What an optimal P, Q and G certificate looks like

Example 1: the isocyanato radical, in cc-pVDZ

The isocyanato radical (CNO, SMILES [N]=C=O). Its nuclei are fixed at these points, in Å:
N 0 0 1.243
C 0 0 0.043
O 0 0 −1.119
We keep 15 electrons in 39 localized ROHF/cc-pVDZ orbitals of the doublet, and freeze 6 core electrons. Filled in Hartree–Fock: 1 = sp(N), 2 = σ(N–C), 3 = πx(N–C), 4 = σ(C–O), 5 = πy(C–O), 6 = sp(O), 7 = px(O). Half filled: 8 = py(N) − py(O). Empty: 9 = σ*(N–C), 10 = πx*(N–C–O), 11 = πy*(N–C–O), 12 = σ*(C–O). Outer (empty, and beyond the valence shells): 13–21 = s, px, py, pz, dxy, dyz, dz², dxz, dx²−y² on N; 22–30 = s, px, py, pz, dxy, dyz, dz², dxz, dx²−y² on C; 31–39 = s, px, py, pz, dxy, dyz, dz², dxz, dx²−y² on O.

H is the Hamiltonian in these orbitals, defined by its integrals rounded to doubles, and E₀ is its lowest doublet energy, in this finite basis and not the continuum. Energies are in millihartree, measured from the Hartree–Fock energy, rounded to −167.13371 hartree. Hartree–Fock means the solution that our iterations reach, which need not be the lowest. Bounds are proved, rounding errors included, and other numbers are only computed. The bounds are rounded outwards, and the windows between them come from the printed numbers. A solve can stop short of its optimum, usually by under 0.1 millihartree, so two solves of the same program can differ slightly.

A lower bound L comes from a semidefinite program that writes H − L as a sum of squares, plus terms that vanish at this electron number and spin. The P, Q and G conditions supply the squares O†O in which O is a sum of terms a_p a_q (P), of terms a†_p a†_q (Q), or of terms a†_p a_q and a constant (G). We take the state with S_z = S.

An upper bound comes from a trial state, for which we try two or more choices of orbitals and starting point, suggested by a rough solve of a larger program that also has squares of cubic operators, and keep the most promising. Apart from the bound, we compute the state's second-order perturbation correction, from a random sample of its terms if there are too many to sum.

A selected-CI trial state of about 2 million determinants in localized orbitals gives E₀ ≤ −452.0, and second-order perturbation theory would lower its energy by 8.9. P, Q and G give E₀ ≥ −611.6, so the window between the bounds is 159.6 wide.

Each condition splits into blocks by the spin of O. Orbitals are numbered as above, with their spins. Every term of G has its Hartree–Fock mean subtracted. A block's weight is the sum of its squared coefficients, its rank counts its orthogonal squares that weigh over 1 millihartree, and its slack is the mean of its squares in the trial state. The slacks add up to the window, apart from rounding.
block | rank | weight | slack
same-spin P | 797 | 79000 | 13.29
opposite-spin P | 906 | 96000 | 32.27
same-spin Q | 6 | 83 | 0.50
opposite-spin Q | 23 | 1800 | 7.79
spin-conserving G | 385 | 89000 | 86.31
spin-flip G | 285 | 24000 | 19.34

Let Z be a block's Gram matrix, so that its squares sum to Σ Z_AB A†B over its terms A and B. A term's weight is Z_AA. Completing the square on A splits off Z_AA O†O, with O = Σ_B (Z_AB/Z_AA) B. The bound is tight only if O nearly annihilates the ground state. If Hartree–Fock dominates that state, O is built mostly of terms that annihilate Hartree–Fock, and uses the other terms X to cancel what correlation leaves. If X is nearly orthogonal to the rest of those, its best coefficient is about −Σ_B c_B ⟨X†B⟩/⟨X†X⟩, where the c_B are the coefficients of the terms that annihilate Hartree–Fock. Below, means are in the trial state, in thousandths.

Same-spin P. Here are some of its heaviest terms.
term | orbitals | weight
a39↓ a35↓ | outer dx²−y²(O) and outer dxy(O) | 510
a35↑ a7↑ | outer dxy(O) and px(O) | 490
a19↓ a1↓ | outer dz²(N) and sp(N) | 480
a37↓ a6↓ | outer dz²(O) and sp(O) | 460
a38↑ a7↑ | outer dxz(O) and px(O) | 460
a19↑ a1↑ | outer dz²(N) and sp(N) | 460
a39↑ a35↑ | outer dx²−y²(O) and outer dxy(O) | 440
a21↓ a17↓ | outer dx²−y²(N) and outer dxy(N) | 410

Complete the square on a39↓ a35↓. The largest term of O that doesn't annihilate Hartree–Fock is X = a7↓ a5↓, for px(O) and πy(C–O), with ⟨X†X⟩ = 908. The largest that do are these.
term B | orbitals | coefficient | ⟨B†B⟩ | ⟨X†B⟩
a39↓ a35↓ | outer dx²−y²(O) and outer dxy(O) | 1.00 | 0.15 | −11
a38↓ a36↓ | outer dxz(O) and outer dyz(O) | 0.47 | 0.032 | −5
a33↓ a32↓ | outer py(O) and outer px(O) | −0.13 | 0.17 | 11
a32↓ a11↓ | outer px(O) and πy*(N–C–O) | −0.05 | 0.19 | 8
a33↓ a10↓ | outer py(O) and πx*(N–C–O) | 0.05 | 0.16 | −6
a38↓ a11↓ | outer dxz(O) and πy*(N–C–O) | −0.05 | 0.049 | 3
a36↓ a10↓ | outer dyz(O) and πx*(N–C–O) | 0.04 | 0.049 | −1
These suggest −(−1.00·11 − 0.47·5 − 0.13·11 − 0.05·8 − 0.05·6 − 0.05·3 − 0.04·1)/908 = 0.017 for the coefficient of X, and the certificate has 0.027.
With only the terms that annihilate Hartree–Fock, ⟨O†O⟩ would be 0.47. With all its terms it is 0.04.

Complete the square on a35↑ a7↑. Its largest terms are these.
term B | orbitals | coefficient | ⟨B†B⟩
a35↑ a7↑ | outer dxy(O) and px(O) | 1.00 | 0.85
a39↑ a5↑ | outer dx²−y²(O) and πy(C–O) | 0.69 | 1.1
a39↑ a8↑ | outer dx²−y²(O) and py(N) − py(O) | −0.32 | 1.8
a37↑ a5↑ | outer dz²(O) and πy(C–O) | −0.18 | 1.3
a31↑ a5↑ | outer s(O) and πy(C–O) | −0.13 | 2.3
a33↑ a6↑ | outer py(O) and sp(O) | −0.12 | 4.2
a39↑ a11↑ | outer dx²−y²(O) and πy*(N–C–O) | 0.11 | 0.092
a35↑ a10↑ | outer dxy(O) and πx*(N–C–O) | 0.10 | 0.081
With only the terms that annihilate Hartree–Fock, ⟨O†O⟩ would be 0.46. With all its terms it is 0.45.

Opposite-spin P. Here are some of its heaviest terms.
term | orbitals | weight
a37↑ a37↓ | outer dz²(O) | 560
a38↑ a38↓ | outer dxz(O) | 520
a39↑ a39↓ | outer dx²−y²(O) | 450
a19↑ a19↓ | outer dz²(N) | 430
a18↑ a18↓ | outer dyz(N) | 370
a21↑ a21↓ | outer dx²−y²(N) | 350
a37↑ a6↓ | outer dz²(O) and sp(O) | 350
a19↑ a1↓ | outer dz²(N) and sp(N) | 340

Complete the square on a37↑ a37↓. The largest term of O that doesn't annihilate Hartree–Fock is X = a6↑ a6↓, for sp(O), with ⟨X†X⟩ = 980. The largest that do are these.
term B | orbitals | coefficient | ⟨B†B⟩ | ⟨X†B⟩
a37↑ a37↓ | outer dz²(O) | 1.00 | 0.40 | −15
a38↑ a38↓ | outer dxz(O) | 0.73 | 0.46 | −13
a36↑ a36↓ | outer dyz(O) | 0.73 | 0.37 | −13
a39↑ a39↓ | outer dx²−y²(O) | 0.15 | 0.44 | −8
a35↑ a35↓ | outer dxy(O) | 0.15 | 0.44 | −8
These suggest −(−1.00·15 − 0.73·13 − 0.73·13 − 0.15·8 − 0.15·8)/980 = 0.037 for the coefficient of X, and the certificate has 0.082.
With only the terms that annihilate Hartree–Fock, ⟨O†O⟩ would be 4.5. With all its terms it is 3.1.

Complete the square on a18↑ a18↓. The largest term of O that doesn't annihilate Hartree–Fock is X = a1↑ a1↓, for sp(N), with ⟨X†X⟩ = 973. The largest that do are these.
term B | orbitals | coefficient | ⟨B†B⟩ | ⟨X†B⟩
a18↑ a18↓ | outer dyz(N) | 1.00 | 0.34 | −15
a19↑ a19↓ | outer dz²(N) | 0.76 | 0.41 | −16
a20↑ a20↓ | outer dxz(N) | 0.38 | 0.46 | −15
a21↑ a21↓ | outer dx²−y²(N) | 0.33 | 0.36 | −9
a17↑ a17↓ | outer dxy(N) | 0.33 | 0.36 | −9
These suggest −(−1.00·15 − 0.76·16 − 0.38·15 − 0.33·9 − 0.33·9)/973 = 0.040 for the coefficient of X, and the certificate has 0.099.
With only the terms that annihilate Hartree–Fock, ⟨O†O⟩ would be 5.5. With all its terms it is 3.0.

Opposite-spin Q. Here are some of its heaviest terms.
term | orbitals | weight
a†4↑ a†4↓ | σ(C–O) | 260
a†6↑ a†6↓ | sp(O) | 210
a†2↑ a†2↓ | σ(N–C) | 180
a†1↑ a†1↓ | sp(N) | 160
a†7↑ a†7↓ | px(O) | 100
a†5↑ a†5↓ | πy(C–O) | 83
a†7↑ a†4↓ | px(O) and σ(C–O) | 58
a†4↑ a†7↓ | σ(C–O) and px(O) | 56

Complete the square on a†4↑ a†4↓. The largest term of O that doesn't annihilate Hartree–Fock is X = a†12↑ a†12↓, for σ*(C–O), with ⟨X†X⟩ = 977. The largest that do are these.
term B | orbitals | coefficient | ⟨B†B⟩ | ⟨X†B⟩
a†4↑ a†4↓ | σ(C–O) | 1.00 | 3.6 | −43
a†7↑ a†7↓ | px(O) | 0.17 | 7.1 | −16
a†5↑ a†5↓ | πy(C–O) | 0.16 | 12.8 | −17
a†6↑ a†6↓ | sp(O) | 0.09 | 4.7 | −11
a†4↑ a†2↓ | σ(C–O) and σ(N–C) | −0.08 | 0.38 | 4
a†2↑ a†4↓ | σ(N–C) and σ(C–O) | −0.07 | 0.32 | 4
a†6↑ a†4↓ | sp(O) and σ(C–O) | −0.06 | 0.77 | 9
a†4↑ a†12↓ | σ(C–O) and σ*(C–O) | −0.06 | 9.9 | 16
These suggest −(−1.00·43 − 0.17·16 − 0.16·17 − 0.09·11 − 0.08·4 − 0.07·4 − 0.06·9 − 0.06·16)/977 = 0.053 for the coefficient of X, and the certificate has 0.074.
With only the terms that annihilate Hartree–Fock, ⟨O†O⟩ would be 7.0. With all its terms it is 3.2.

Spin-conserving G. Here are some of its heaviest terms.
term | orbitals | weight
a†7↑ a35↑ | outer dxy(O) → px(O) | 520
a†6↓ a31↓ | outer s(O) → sp(O) | 510
a†6↓ a37↓ | outer dz²(O) → sp(O) | 500
a†6↑ a37↑ | outer dz²(O) → sp(O) | 490
a†7↑ a38↑ | outer dxz(O) → px(O) | 490
a†6↑ a31↑ | outer s(O) → sp(O) | 470
a†1↓ a19↓ | outer dz²(N) → sp(N) | 460
a†4↓ a37↓ | outer dz²(O) → σ(C–O) | 450

Complete the square on a†7↑ a35↑. The largest term of O that doesn't annihilate Hartree–Fock is X = a†35↓ a7↓, for px(O) → outer dxy(O), with ⟨X†X⟩ = 977. The largest that do are these.
term B | orbitals | coefficient | ⟨B†B⟩ | ⟨X†B⟩
a†7↑ a35↑ | outer dxy(O) → px(O) | 1.00 | 1.2 | −15
a†5↑ a39↑ | outer dx²−y²(O) → πy(C–O) | −0.88 | 0.89 | 7
a†7↓ a35↓ | outer dxy(O) → px(O) | 0.58 | 0.97 | 0
a†5↓ a39↓ | outer dx²−y²(O) → πy(C–O) | −0.52 | 0.69 | 11
a†6↑ a36↑ | outer dyz(O) → sp(O) | −0.48 | 0.77 | 6
a†4↑ a36↑ | outer dyz(O) → σ(C–O) | 0.42 | 0.49 | −6
These suggest −(−1.00·15 − 0.88·7 − 0.52·11 − 0.48·6 − 0.42·6)/977 = 0.033 for the coefficient of X, and the certificate has 0.061.
With only the terms that annihilate Hartree–Fock, ⟨O†O⟩ would be 17.8. With all its terms it is 3.0.

Complete the square on a†6↑ a31↑. The largest term of O that doesn't annihilate Hartree–Fock is X = a†32↓ a7↓, for px(O) → outer px(O), with ⟨X†X⟩ = 977. The largest that do are these.
term B | orbitals | coefficient | ⟨B†B⟩ | ⟨X†B⟩
a†6↑ a31↑ | outer s(O) → sp(O) | 1.00 | 2.1 | −16
a†6↓ a31↓ | outer s(O) → sp(O) | 0.80 | 2.2 | −9
a†7↑ a32↑ | outer px(O) → px(O) | 0.47 | 4.2 | −31
a†6↑ a34↑ | outer pz(O) → sp(O) | −0.42 | 2.3 | 16
a†5↑ a33↑ | outer py(O) → πy(C–O) | 0.41 | 3.4 | −19
a†6↓ a34↓ | outer pz(O) → sp(O) | −0.37 | 2.4 | 12
a†7↓ a32↓ | outer px(O) → px(O) | 0.35 | 4.2 | 0
a†5↓ a33↓ | outer py(O) → πy(C–O) | 0.30 | 2.3 | −11
These suggest −(−1.00·16 − 0.80·9 − 0.47·31 − 0.42·16 − 0.41·19 − 0.37·12 − 0.30·11)/977 = 0.061 for the coefficient of X, and the certificate has 0.090.
With only the terms that annihilate Hartree–Fock, ⟨O†O⟩ would be 67.7. With all its terms it is 2.7.

Spin-flip G. Here are some of its heaviest terms.
term | orbitals | weight
a†6↓ a37↑ | outer dz²(O) → sp(O) | 220
a†1↓ a19↑ | outer dz²(N) → sp(N) | 200
a†1↑ a19↓ | outer dz²(N) → sp(N) | 190
a†6↑ a37↓ | outer dz²(O) → sp(O) | 190
a†7↑ a35↓ | outer dxy(O) → px(O) | 180
a†7↑ a38↓ | outer dxz(O) → px(O) | 180
a†6↓ a38↑ | outer dxz(O) → sp(O) | 170
a†1↓ a18↑ | outer dyz(N) → sp(N) | 170

Complete the square on a†6↓ a37↑. The largest term of O that doesn't annihilate Hartree–Fock is X = a†12↓ a4↑, for σ(C–O) → σ*(C–O), with ⟨X†X⟩ = 978. The largest that do are these.
term B | orbitals | coefficient | ⟨B†B⟩ | ⟨X†B⟩
a†6↓ a37↑ | outer dz²(O) → sp(O) | 1.00 | 0.53 | −2
a†7↓ a38↑ | outer dxz(O) → px(O) | −0.56 | 0.44 | −5
a†5↓ a36↑ | outer dyz(O) → πy(C–O) | −0.53 | 0.36 | −3
a†4↓ a37↑ | outer dz²(O) → σ(C–O) | −0.37 | 0.26 | −6
a†6↓ a34↑ | outer pz(O) → sp(O) | 0.34 | 1.2 | 0
a†4↓ a12↑ | σ*(C–O) → σ(C–O) | 0.18 | 3.2 | 43
These suggest −(−1.00·2 + 0.56·5 + 0.53·3 + 0.37·6 + 0.18·43)/978 = −0.013 for the coefficient of X, and the certificate has −0.025.
With only the terms that annihilate Hartree–Fock, ⟨O†O⟩ would be 1.3. With all its terms it is 0.70.

Complete the square on a†6↓ a38↑. The largest term of O that doesn't annihilate Hartree–Fock is X = a†10↓ a6↑, for sp(O) → πx*(N–C–O), with ⟨X†X⟩ = 951. The largest that do are these.
term B | orbitals | coefficient | ⟨B†B⟩ | ⟨X†B⟩
a†6↓ a38↑ | outer dxz(O) → sp(O) | 1.00 | 0.46 | −9
a†7↓ a39↑ | outer dx²−y²(O) → px(O) | −0.58 | 0.47 | 4
a†5↓ a35↑ | outer dxy(O) → πy(C–O) | −0.55 | 0.35 | 3
a†7↓ a37↑ | outer dz²(O) → px(O) | 0.42 | 0.28 | 0
a†4↓ a38↑ | outer dxz(O) → σ(C–O) | −0.37 | 0.22 | 0
a†6↓ a32↑ | outer px(O) → sp(O) | 0.27 | 0.79 | −3
These suggest −(−1.00·9 − 0.58·4 − 0.55·3 − 0.27·3)/951 = 0.014 for the coefficient of X, and the certificate has 0.031.
With only the terms that annihilate Hartree–Fock, ⟨O†O⟩ would be 1.6. With all its terms it is 0.91.

Example 2: the carbon dioxide anion, in 6-31G

The definitions and methods carry over from above, with every symbol now referring to this example.

The carbon dioxide anion (CO₂⁻, SMILES O=[C][O-], with its heavy atoms numbered from the left). Its nuclei are fixed at these points, in Å:
O1 0 −1.153 0.133
C 0 0 −0.355
O3 0 1.153 0.133
We keep 17 electrons in 24 localized ROHF/6-31G orbitals of the doublet, and freeze 6 core electrons. Filled in Hartree–Fock: 1 = sp(O1), 2 = σ(O1–C), 3 = π(O1–C), 4 = πx(O1–C), 5 = σ(C–O3), 6 = π(C–O3), 7 = πx(C–O3), 8 = sp(O3). Half filled: 9 = σ*(O1–C–O3). Empty: 10 = σ*(O1–C), 11 = πx*(O1–C–O3), 12 = σ*(C–O3). Outer (empty, and beyond the valence shells): 13–16 = s, px, py, pz on O1; 17–20 = s, px, py, pz on C; 21–24 = s, px, py, pz on O3.

Energies are in millihartree, measured from the Hartree–Fock energy, rounded to −187.48127 hartree.

A selected-CI trial state of about 1 million determinants in localized orbitals gives E₀ ≤ −336.8, and second-order perturbation theory would lower its energy by 5.2. P, Q and G give E₀ ≥ −428.0, so the window between the bounds is 91.2 wide.

block | rank | weight | slack
same-spin P | 170 | 14000 | 6.32
opposite-spin P | 207 | 15000 | 10.09
same-spin Q | 22 | 840 | 2.21
opposite-spin Q | 40 | 3300 | 7.72
spin-conserving G | 236 | 36000 | 54.86
spin-flip G | 170 | 7500 | 9.90

Same-spin P. Here are some of its heaviest terms.
term | orbitals | weight
a14↓ a4↓ | outer px(O1) and πx(O1–C) | 290
a13↓ a1↓ | outer s(O1) and sp(O1) | 280
a24↓ a6↓ | outer pz(O3) and π(C–O3) | 260
a21↑ a8↑ | outer s(O3) and sp(O3) | 240
a16↑ a3↑ | outer pz(O1) and π(O1–C) | 240
a22↑ a7↑ | outer px(O3) and πx(C–O3) | 230
a21↓ a6↓ | outer s(O3) and π(C–O3) | 200
a21↓ a7↓ | outer s(O3) and πx(C–O3) | 200

Complete the square on a14↓ a4↓. The largest term of O that doesn't annihilate Hartree–Fock is X = a7↓ a4↓, for πx(C–O3) and πx(O1–C), with ⟨X†X⟩ = 951. The largest that do are these.
term B | orbitals | coefficient | ⟨B†B⟩ | ⟨X†B⟩
a14↓ a4↓ | outer px(O1) and πx(O1–C) | 1.00 | 0.74 | 2
a13↓ a1↓ | outer s(O1) and sp(O1) | 0.67 | 0.71 | 0
a16↓ a3↓ | outer pz(O1) and π(O1–C) | 0.33 | 0.77 | 0
a13↓ a2↓ | outer s(O1) and σ(O1–C) | 0.26 | 3.2 | 0
a15↓ a1↓ | outer py(O1) and sp(O1) | −0.22 | 1.6 | 0
a10↓ a2↓ | σ*(O1–C) and σ(O1–C) | −0.20 | 5.4 | 0
These suggest −(1.00·2)/951 = −0.002 for the coefficient of X, and the certificate has −0.007.
With only the terms that annihilate Hartree–Fock, ⟨O†O⟩ would be 0.39. With all its terms it is 0.37.

Complete the square on a24↓ a6↓. The largest term of O that doesn't annihilate Hartree–Fock is X = a6↓ a3↓, for π(C–O3) and π(O1–C), with ⟨X†X⟩ = 952. The largest that do are these.
term B | orbitals | coefficient | ⟨B†B⟩ | ⟨X†B⟩
a24↓ a6↓ | outer pz(O3) and π(C–O3) | 1.00 | 0.77 | −2
a21↓ a8↓ | outer s(O3) and sp(O3) | 0.68 | 0.71 | 0
a22↓ a7↓ | outer px(O3) and πx(C–O3) | 0.37 | 0.74 | 0
a21↓ a5↓ | outer s(O3) and σ(C–O3) | 0.27 | 3.2 | 0
a23↓ a6↓ | outer py(O3) and π(C–O3) | −0.23 | 3.1 | 0
a12↓ a5↓ | σ*(C–O3) and σ(C–O3) | 0.20 | 5.4 | 0
a23↓ a8↓ | outer py(O3) and sp(O3) | 0.20 | 1.6 | 0
a23↓ a5↓ | outer py(O3) and σ(C–O3) | −0.14 | 3.1 | 0
These suggest −(−1.00·2)/952 = 0.002 for the coefficient of X, and the certificate has 0.007.
With only the terms that annihilate Hartree–Fock, ⟨O†O⟩ would be 0.46. With all its terms it is 0.44.

Opposite-spin P. Here are some of its heaviest terms.
term | orbitals | weight
a21↑ a21↓ | outer s(O3) | 170
a15↑ a15↓ | outer py(O1) | 160
a18↑ a18↓ | outer px(C) | 160
a22↑ a22↓ | outer px(O3) | 160
a24↑ a24↓ | outer pz(O3) | 150
a13↑ a1↓ | outer s(O1) and sp(O1) | 140
a14↑ a4↓ | outer px(O1) and πx(O1–C) | 140
a8↑ a21↓ | sp(O3) and outer s(O3) | 140

Complete the square on a21↑ a21↓. The largest term of O that doesn't annihilate Hartree–Fock is X = a7↑ a7↓, for πx(C–O3), with ⟨X†X⟩ = 958. The largest that do are these.
term B | orbitals | coefficient | ⟨B†B⟩ | ⟨X†B⟩
a21↑ a21↓ | outer s(O3) | 1.00 | 0.65 | −8
a22↑ a22↓ | outer px(O3) | 0.43 | 1.3 | −32
a24↑ a24↓ | outer pz(O3) | 0.43 | 1.7 | −4
a23↑ a23↓ | outer py(O3) | 0.37 | 1.0 | −4
a12↑ a12↓ | σ*(C–O3) | 0.30 | 3.9 | −14
a21↑ a12↓ | outer s(O3) and σ*(C–O3) | 0.20 | 0.28 | −3
These suggest −(−1.00·8 − 0.43·32 − 0.43·4 − 0.37·4 − 0.30·14 − 0.20·3)/958 = 0.031 for the coefficient of X, and the certificate has 0.070.
With only the terms that annihilate Hartree–Fock, ⟨O†O⟩ would be 7.0. With all its terms it is 1.9.

Same-spin Q. Here are some of its heaviest terms.
term | orbitals | weight
a†12↑ a†5↑ | σ*(C–O3) and σ(C–O3) | 79
a†10↓ a†2↓ | σ*(O1–C) and σ(O1–C) | 74
a†11↑ a†4↑ | πx*(O1–C–O3) and πx(O1–C) | 46
a†11↑ a†2↑ | πx*(O1–C–O3) and σ(O1–C) | 26
a†9↓ a†2↓ | σ*(O1–C–O3) and σ(O1–C) | 17
a†11↓ a†4↓ | πx*(O1–C–O3) and πx(O1–C) | 16
a†9↓ a†6↓ | σ*(O1–C–O3) and π(C–O3) | 16
a†11↓ a†2↓ | πx*(O1–C–O3) and σ(O1–C) | 12

Complete the square on a†12↑ a†5↑. The largest term of O that doesn't annihilate Hartree–Fock is X = a†22↑ a†11↑, for outer px(O3) and πx*(O1–C–O3), with ⟨X†X⟩ = 949. The largest that do are these.
term B | orbitals | coefficient | ⟨B†B⟩ | ⟨X†B⟩
a†12↑ a†5↑ | σ*(C–O3) and σ(C–O3) | 1.00 | 3.4 | 0
a†11↑ a†7↑ | πx*(O1–C–O3) and πx(C–O3) | −0.68 | 7.1 | −14
a†24↑ a†6↑ | outer pz(O3) and π(C–O3) | 0.23 | 6.4 | 0
a†10↑ a†6↑ | σ*(O1–C) and π(C–O3) | −0.23 | 9.2 | 0
a†10↑ a†2↑ | σ*(O1–C) and σ(O1–C) | −0.23 | 3.4 | 0
a†22↑ a†7↑ | outer px(O3) and πx(C–O3) | 0.17 | 22.4 | 41
a†12↑ a†8↑ | σ*(C–O3) and sp(O3) | 0.16 | 7.1 | 0
These suggest −(0.68·14 + 0.17·41)/949 = −0.017 for the coefficient of X, and the certificate has −0.019.
With only the terms that annihilate Hartree–Fock, ⟨O†O⟩ would be 4.2. With all its terms it is 3.9.

Opposite-spin Q. Here are some of its heaviest terms.
term | orbitals | weight
a†8↑ a†8↓ | sp(O3) | 330
a†2↑ a†2↓ | σ(O1–C) | 180
a†3↑ a†3↓ | π(O1–C) | 120
a†4↑ a†4↓ | πx(O1–C) | 120
a†3↑ a†1↓ | π(O1–C) and sp(O1) | 63
a†8↑ a†7↓ | sp(O3) and πx(C–O3) | 62
a†4↑ a†1↓ | πx(O1–C) and sp(O1) | 59
a†7↑ a†6↓ | πx(C–O3) and π(C–O3) | 46

Complete the square on a†8↑ a†8↓. The largest term of O that doesn't annihilate Hartree–Fock is X = a†11↑ a†11↓, for πx*(O1–C–O3), with ⟨X†X⟩ = 936. The largest that do are these.
term B | orbitals | coefficient | ⟨B†B⟩ | ⟨X†B⟩
a†8↑ a†8↓ | sp(O3) | 1.00 | 2.9 | −13
a†6↑ a†6↓ | π(C–O3) | 0.30 | 4.2 | −8
a†7↑ a†7↓ | πx(C–O3) | 0.30 | 9.9 | −74
a†5↑ a†5↓ | σ(C–O3) | 0.23 | 3.6 | −10
a†11↑ a†7↓ | πx*(O1–C–O3) and πx(C–O3) | 0.12 | 15.0 | 22
a†7↑ a†11↓ | πx(C–O3) and πx*(O1–C–O3) | 0.10 | 18.8 | 44
a†9↑ a†6↓ | σ*(O1–C–O3) and π(C–O3) | −0.10 | 2.7 | −15
These suggest −(−1.00·13 − 0.30·8 − 0.30·74 − 0.23·10 + 0.12·22 + 0.10·44 + 0.10·15)/936 = 0.034 for the coefficient of X, and the certificate has 0.054.
With only the terms that annihilate Hartree–Fock, ⟨O†O⟩ would be 7.8. With all its terms it is 3.3.

Spin-conserving G. Here are some of its heaviest terms.
term | orbitals | weight
a†2↓ a10↓ | σ*(O1–C) → σ(O1–C) | 440
a†2↑ a10↑ | σ*(O1–C) → σ(O1–C) | 430
a†1↓ a13↓ | outer s(O1) → sp(O1) | 390
a†1↑ a13↑ | outer s(O1) → sp(O1) | 370
a†4↓ a14↓ | outer px(O1) → πx(O1–C) | 340
a†3↑ a16↑ | outer pz(O1) → π(O1–C) | 320
a†6↓ a24↓ | outer pz(O3) → π(C–O3) | 310
a†7↑ a22↑ | outer px(O3) → πx(C–O3) | 300

Complete the square on a†2↓ a10↓. The largest term of O that doesn't annihilate Hartree–Fock is X = a†11↑ a4↑, for πx(O1–C) → πx*(O1–C–O3), with ⟨X†X⟩ = 948. The largest that do are these.
term B | orbitals | coefficient | ⟨B†B⟩ | ⟨X†B⟩
a†2↓ a10↓ | σ*(O1–C) → σ(O1–C) | 1.00 | 8.0 | −38
a†2↑ a10↑ | σ*(O1–C) → σ(O1–C) | 0.74 | 8.2 | −23
a†2↓ a15↓ | outer py(O1) → σ(O1–C) | −0.28 | 0.98 | 4
a†4↓ a14↓ | outer px(O1) → πx(O1–C) | −0.28 | 4.8 | 23
a†4↓ a11↓ | πx*(O1–C–O3) → πx(O1–C) | 0.27 | 16.2 | −74
a†3↓ a16↓ | outer pz(O1) → π(O1–C) | −0.27 | 4.9 | 18
a†1↓ a1↓ | sp(O1) | 0.26 | 9.3 | 0
These suggest −(−1.00·38 − 0.74·23 − 0.28·4 − 0.28·23 − 0.27·74 − 0.27·18)/948 = 0.092 for the coefficient of X, and the certificate has 0.140.
With only the terms that annihilate Hartree–Fock, ⟨O†O⟩ would be 110. With all its terms it is 5.3.

Complete the square on a†4↓ a14↓. The largest term of O that doesn't annihilate Hartree–Fock is X = a†14↑ a4↑, for πx(O1–C) → outer px(O1), with ⟨X†X⟩ = 972. The largest that do are these.
term B | orbitals | coefficient | ⟨B†B⟩ | ⟨X†B⟩
a†4↓ a14↓ | outer px(O1) → πx(O1–C) | 1.00 | 4.8 | −32
a†4↑ a14↑ | outer px(O1) → πx(O1–C) | 0.75 | 4.8 | 0
a†1↓ a13↓ | outer s(O1) → sp(O1) | 0.57 | 2.8 | −18
a†3↓ a16↓ | outer pz(O1) → π(O1–C) | 0.50 | 4.9 | −22
a†1↑ a13↑ | outer s(O1) → sp(O1) | 0.41 | 2.8 | −9
a†2↓ a10↓ | σ*(O1–C) → σ(O1–C) | −0.36 | 8.0 | 17
These suggest −(−1.00·32 − 0.57·18 − 0.50·22 − 0.41·9 − 0.36·17)/972 = 0.065 for the coefficient of X, and the certificate has 0.128.
With only the terms that annihilate Hartree–Fock, ⟨O†O⟩ would be 120. With all its terms it is 5.3.

Spin-flip G. Here are some of its heaviest terms.
term | orbitals | weight
a†2↓ a10↑ | σ*(O1–C) → σ(O1–C) | 120
a†5↑ a12↓ | σ*(C–O3) → σ(C–O3) | 90
a†8↑ a8↓ | sp(O3) | 90
a†1↑ a1↓ | sp(O1) | 90
a†5↑ a5↓ | σ(C–O3) | 75
a†2↑ a2↓ | σ(O1–C) | 74
a†6↑ a24↓ | outer pz(O3) → π(C–O3) | 72
a†8↑ a21↓ | outer s(O3) → sp(O3) | 69

Complete the square on a†2↓ a10↑. The largest term of O that doesn't annihilate Hartree–Fock is X = a†10↓ a2↑, for σ(O1–C) → σ*(O1–C), with ⟨X†X⟩ = 978. The largest that do are these.
term B | orbitals | coefficient | ⟨B†B⟩ | ⟨X†B⟩
a†2↓ a10↑ | σ*(O1–C) → σ(O1–C) | 1.00 | 4.1 | 47
a†4↓ a14↑ | outer px(O1) → πx(O1–C) | −0.32 | 2.2 | −7
a†3↓ a16↑ | outer pz(O1) → π(O1–C) | −0.30 | 2.9 | −7
a†2↓ a15↑ | outer py(O1) → σ(O1–C) | −0.28 | 0.48 | −9
a†2↓ a17↑ | outer s(C) → σ(O1–C) | 0.25 | 0.43 | 7
a†1↓ a15↑ | outer py(O1) → sp(O1) | 0.22 | 1.4 | −1
a†2↓ a13↑ | outer s(O1) → σ(O1–C) | −0.22 | 0.33 | −2
a†2↓ a19↑ | outer py(C) → σ(O1–C) | −0.21 | 0.21 | −7
These suggest −(1.00·47 + 0.32·7 + 0.30·7 + 0.28·9 + 0.25·7 − 0.22·1 + 0.22·2 + 0.21·7)/978 = −0.059 for the coefficient of X, and the certificate has −0.093.
With only the terms that annihilate Hartree–Fock, ⟨O†O⟩ would be 12.4. With all its terms it is 3.0.

Complete the square on a†8↑ a21↓. The largest term of O that doesn't annihilate Hartree–Fock is X = a†24↑ a6↓, for π(C–O3) → outer pz(O3), with ⟨X†X⟩ = 971. The largest that do are these.
term B | orbitals | coefficient | ⟨B†B⟩ | ⟨X†B⟩
a†8↑ a21↓ | outer s(O3) → sp(O3) | 1.00 | 1.2 | 9
a†6↑ a24↓ | outer pz(O3) → π(C–O3) | 0.63 | 1.9 | 34
a†7↑ a22↓ | outer px(O3) → πx(C–O3) | 0.57 | 2.2 | 6
a†8↑ a23↓ | outer py(O3) → sp(O3) | 0.48 | 1.3 | 4
a†5↑ a12↓ | σ*(C–O3) → σ(C–O3) | 0.30 | 3.3 | 7
These suggest −(1.00·9 + 0.63·34 + 0.57·6 + 0.48·4 + 0.30·7)/971 = −0.039 for the coefficient of X, and the certificate has −0.070.
With only the terms that annihilate Hartree–Fock, ⟨O†O⟩ would be 11.0. With all its terms it is 2.6.